Two strictly correlated electrons in a dome-shaped dot with a Gaussian core

In the continuous plane, two electrons have a density ρ that is the sum of a part ∝ exp(−r²), holding 0.25, and a part ∝ (1 − r²/16)³ for r < 4, holding 1.75. Pairs at distance d repel with w = 1/d − 1/√(d² + 4). V is the least mean repulsion of any plan, a joint distribution of the two positions with density ρ.

Bounds on the repulsion are rounded outwards (lower ones down, upper ones up). Gaps come from the printed numbers.

The distance is at most r₁ + r₂, with equality on opposite sides of the centre. Its mean is therefore at most ∫rρ ≈ 0.25·0.88623 + 1.75·1.6254 ≈ 3.0660, and as w is falling and convex, V ≥ w(∫rρ) ≥ 0.0529. Convexity also makes it best to match small radii with large ones, since swapping partners brings two distances closer together whenever one pair has both larger radii. With N(r) the mean number within r, the optimal plan has N(r₁) = t and N(r₂) = 2 − t, for t uniform in (0, 1). The two radii meet at r = 1.48.

To bound its energy, cut t into K equal slices. Since w is convex, a pair's mean repulsion in a slice is at least w at its mean distance (Jensen), and at most the chord of w there, drawn across all distances that the positions' ranges allow (w at the least, if they are unbounded). For K = 5, with the chords from unrounded radii:
t | inner radius | outer radius | mean distance | repulsion ≥ | ≤
0 to 0.2 | 0 to 0.559 | 2.59 to ∞ | 0.3674 + 2.915 | 0.0444 | 0.0807
0.2 to 0.4 | 0.559 to 0.822 | 2.22 to 2.59 | 0.6955 + 2.395 | 0.0519 | 0.0542
0.4 to 0.6 | 0.822 to 1.05 | 1.95 to 2.22 | 0.937 + 2.08 | 0.0551 | 0.0568
0.6 to 0.8 | 1.05 to 1.26 | 1.70 to 1.95 | 1.156 + 1.822 | 0.0570 | 0.0584
0.8 to 1 | 1.26 to 1.48 | 1.48 to 1.70 | 1.371 + 1.590 | 0.0578 | 0.0592

Averaging over the slices, with the last upper bound standing for V in gap/V:
K | V ≥ | V ≤ | gap/V | time
1 | 0.0529 | 0.2742 | 415% | <0.01 s
2 | 0.0531 | 0.1003 | 88% | <0.01 s
5 | 0.05324 | 0.06186 | 16% | 0.01 s
20 | 0.05333 | 0.05416 | 1.6% | 0.03 s
100 | 0.053340 | 0.053407 | 0.13% | 0.1 s
500 | 0.0533415 | 0.0533477 | 0.012% | 0.6 s

The dual certificate is the Kantorovich potential u, with u′(r) = w′(r + f), where f is the partner's radius, and u(∞) = 0. Then u(r₁) + u(r₂) − w(d) is greatest on the plan, where it equals 0.1795, so V = ∫ρu − 0.1795. Uncertified values:
r | N(r) | f | w(r + f) | u(r) | u(f)
0.12 | 0.010 | 3.408 | 0.0369 | 0.1766 | 0.0397
0.27 | 0.049 | 3.074 | 0.0424 | 0.1720 | 0.0498
0.48 | 0.150 | 2.71 | 0.0479 | 0.1645 | 0.0629
0.7 | 0.302 | 2.387 | 0.0521 | 0.1555 | 0.0760
0.88 | 0.450 | 2.15 | 0.0546 | 0.1475 | 0.0865
1 | 0.556 | 2.0028 | 0.0559 | 0.1420 | 0.0933
1.2 | 0.741 | 1.773 | 0.0573 | 0.1324 | 0.1043
1.4 | 0.927 | 1.56 | 0.0579 | 0.1226 | 0.1148
1.5 | 1.019 | 1.458 | 0.0580 | 0.1177 | 0.1198
1.8 | 1.282 | 1.175 | 0.0572 | 0.1030 | 0.1336
2.2 | 1.584 | 0.841 | 0.0541 | 0.0842 | 0.1493
2.7 | 1.846 | 0.486 | 0.0480 | 0.0632 | 0.1643